Local energies for the spin-1/2 XXZ model on a graph of five sites and six bonds

The bonds ⟨ij⟩ are 1–2, 1–3, 2–3, 2–4, 3–4, 4–5. H = Σ J [Δ SᵢᶻSⱼᶻ − SᵢˣSⱼˣ − SᵢʸSⱼʸ], in the sector whose total Sᶻ is N below its maximum. Enclose the lowest eigenvalue E₀ for
  (a) N = 2; J = 4; Δ = 0
  (b) N = 2; J = 4; Δ = 4
  (c) N = 2; J = 8 on 2–3 and 4 elsewhere; Δ = −1/2

Bounds are rounded outwards (lower ones down, upper ones up). Percentages come from the rounded numbers as printed.

(a) No off-diagonal element is positive, so by Perron–Frobenius some ground state is nonnegative and has every symmetry. Up to the site permutation (2 3), the amplitudes (with their weights) are ψ₁ on ↓↓↑↑↑ (2), ψ₂ on ↓↑↑↓↑ (1), ψ₃ on ↓↑↑↑↓ (1), ψ₄ on ↑↓↓↑↑ (1), ψ₅ on ↑↓↑↓↑ (2), ψ₆ on ↑↓↑↑↓ (2), ψ₇ on ↑↑↑↓↓ (1). The weight w counts the configurations that share an amplitude. H is symmetric for the squared norm Σ wψ², and ⟨H⟩ = Σ wψ(Hψ)/Σ wψ². On the amplitudes, H acts as
  (Hψ)₁ = −2ψ₁ − 2ψ₂ − 2ψ₄
  (Hψ)₂ = −4ψ₁ − 2ψ₃ − 4ψ₅
  (Hψ)₃ = −2ψ₂ − 4ψ₆
  (Hψ)₄ = −4ψ₁ − 4ψ₅
  (Hψ)₅ = −2ψ₂ − 2ψ₄ − 2ψ₅ − 2ψ₆
  (Hψ)₆ = −2ψ₃ − 2ψ₅ − 2ψ₆ − 2ψ₇
  (Hψ)₇ = −4ψ₆
The row sums are −6, −10, −6, −8, −8, −8, −4, so E₀ ≥ −10 (Gershgorin).

For any positive ψ, the lowest level is a weighted average of the entry-by-entry ratios Hψ/ψ, as the overlap of ψ with that nonnegative ground state shows. So the least ratio is a lower bound (Barta), while ⟨H⟩ is an upper bound. ψ = (2, 3, 2, 3, 3, 2, 1) gives Hψ = (−16, −24, −14, −20, −22, −16, −8), with ratios of about −8, −8, −7, −6.67, −7.33, −8, −8. The least gives E₀ ≥ −8, and ⟨H⟩ = (−64 − 72 − 28 − 60 − 132 − 64 − 8)/(8 + 9 + 4 + 9 + 18 + 8 + 1) = −428/57 ≤ −7.5087.

ψ = (13, 19, 12, 16, 17, 13, 7) gives Hψ = (−96, −144, −90, −120, −130, −98, −52), with ratios of about −7.38, −7.58, −7.5, −7.5, −7.65, −7.54, −7.43. The least gives E₀ ≥ −130/17 ≥ −7.6471, and ⟨H⟩ = (−2496 − 2736 − 1080 − 1920 − 4420 − 2548 − 364)/(338 + 361 + 144 + 256 + 578 + 338 + 49) = −1297/172 ≤ −7.5406.

ψ = (45, 68, 43, 57, 62, 47, 25) gives Hψ = (−340, −514, −324, −428, −468, −354, −188), with ratios of about −7.56, −7.56, −7.53, −7.51, −7.55, −7.53, −7.52. The least gives E₀ ≥ −257/34 ≥ −7.5589, and ⟨H⟩ = (−30600 − 34952 − 13932 − 24396 − 58032 − 33276 − 4700)/(4050 + 4624 + 1849 + 3249 + 7688 + 4418 + 625) ≤ −7.5420.

Hence −7.5589 ≤ E₀ ≤ −7.5420, a gap of 0.22% of the trial energy's depth below the best unsymmetrized configuration (at 0). Numerically (uncertified) E₀ ≈ −7.5421, so the lower bound has over 99% of the slack.

(b) Now
  (Hψ)₁ = −2ψ₁ − 2ψ₂ − 2ψ₄
  (Hψ)₂ = −4ψ₁ − 16ψ₂ − 2ψ₃ − 4ψ₅
  (Hψ)₃ = −2ψ₂ − 4ψ₆
  (Hψ)₄ = −4ψ₁ − 8ψ₄ − 4ψ₅
  (Hψ)₅ = −2ψ₂ − 2ψ₄ − 10ψ₅ − 2ψ₆
  (Hψ)₆ = −2ψ₃ − 2ψ₅ − 10ψ₆ − 2ψ₇
  (Hψ)₇ = −4ψ₆ + 8ψ₇
The row sums are −6, −26, −6, −16, −16, −16, 4, so E₀ ≥ −26.

ψ = (1, 5, 1, 2, 2, 1, 1) gives Hψ = (−16, −94, −14, −28, −36, −18, 4), with ratios −16, −18.8, −14, −14, −18, −18, 4. The least gives E₀ ≥ −94/5 = −18.8, and ⟨H⟩ = (−32 − 470 − 14 − 56 − 144 − 36 + 4)/(2 + 25 + 1 + 4 + 8 + 2 + 1) = −748/43 ≤ −17.3953.

ψ = (3, 20, 3, 4, 7, 3, 1) gives Hψ = (−54, −366, −52, −72, −124, −52, −4), with ratios of about −18, −18.3, −17.33, −18, −17.71, −17.33, −4. The least gives E₀ ≥ −183/10 = −18.3, and ⟨H⟩ = (−324 − 7320 − 156 − 288 − 1736 − 312 − 4)/(18 + 400 + 9 + 16 + 98 + 18 + 1) = −507/28 ≤ −18.1071.

ψ = (12, 81, 12, 15, 26, 10, 2) gives Hψ = (−216, −1472, −202, −272, −472, −180, −24), with ratios of about −18, −18.17, −16.83, −18.13, −18.15, −18, −12. The least gives E₀ ≥ −1472/81 ≥ −18.1729, and ⟨H⟩ = (−5184 − 119232 − 2424 − 4080 − 24544 − 3600 − 48)/(288 + 6561 + 144 + 225 + 1352 + 200 + 4) ≤ −18.1344.

Hence −18.1729 ≤ E₀ ≤ −18.1344, a gap of 1.8% of the trial energy's depth below the best unsymmetrized configuration (at −16). Numerically E₀ ≈ −18.1372, so the lower bound has 93% of the slack.

(c) Now
  (Hψ)₁ = −(7/2)ψ₁ − 2ψ₂ − 2ψ₄
  (Hψ)₂ = −4ψ₁ + (3/2)ψ₂ − 2ψ₃ − 4ψ₅
  (Hψ)₃ = −2ψ₂ − (1/2)ψ₃ − 4ψ₆
  (Hψ)₄ = −4ψ₁ + (1/2)ψ₄ − 4ψ₅
  (Hψ)₅ = −2ψ₂ − 2ψ₄ − (5/2)ψ₅ − 2ψ₆
  (Hψ)₆ = −2ψ₃ − 2ψ₅ − (5/2)ψ₆ − 2ψ₇
  (Hψ)₇ = −4ψ₆ − (3/2)ψ₇
The row sums are −15/2, −17/2, −13/2, −15/2, −17/2, −17/2, −11/2, so E₀ ≥ −17/2.

ψ = (6, 6, 5, 6, 6, 5, 3) gives Hψ = (−45, −49, −69/2, −45, −49, −81/2, −49/2), with ratios of about −7.5, −8.17, −6.9, −7.5, −8.17, −8.1, −8.17. The least gives E₀ ≥ −49/6 ≥ −8.1667, and ⟨H⟩ = (−540 − 294 − 345/2 − 270 − 588 − 405 − 147/2)/(72 + 36 + 25 + 36 + 72 + 50 + 9) = −7.81.

ψ = (16, 18, 14, 17, 19, 16, 10) gives Hψ = (−126, −141, −107, −263/2, −299/2, −126, −79), with ratios of about −7.875, −7.83, −7.64, −7.74, −7.87, −7.875, −7.9. The least gives E₀ ≥ −79/10 = −7.9, and ⟨H⟩ = (−4032 − 2538 − 1498 − 4471/2 − 5681 − 4032 − 790)/(512 + 324 + 196 + 289 + 722 + 512 + 100) ≤ −7.8367.

ψ = (74, 83, 63, 78, 88, 74, 47) gives Hψ = (−581, −1299/2, −987/2, −609, −690, −581, −733/2), with ratios of about −7.85, −7.83, −7.83, −7.81, −7.84, −7.85, −7.80. The least gives E₀ ≥ −581/74 ≥ −7.8514, and ⟨H⟩ = (−85988 − 107817/2 − 62181/2 − 47502 − 121440 − 85988 − 34451/2)/(10952 + 6889 + 3969 + 6084 + 15488 + 10952 + 2209) ≤ −7.8372.

Hence −7.8514 ≤ E₀ ≤ −7.8372, a gap of 0.22% of the trial energy's depth below the best unsymmetrized configuration (at −3/2). Numerically E₀ ≈ −7.8373, so the lower bound has over 99% of the slack.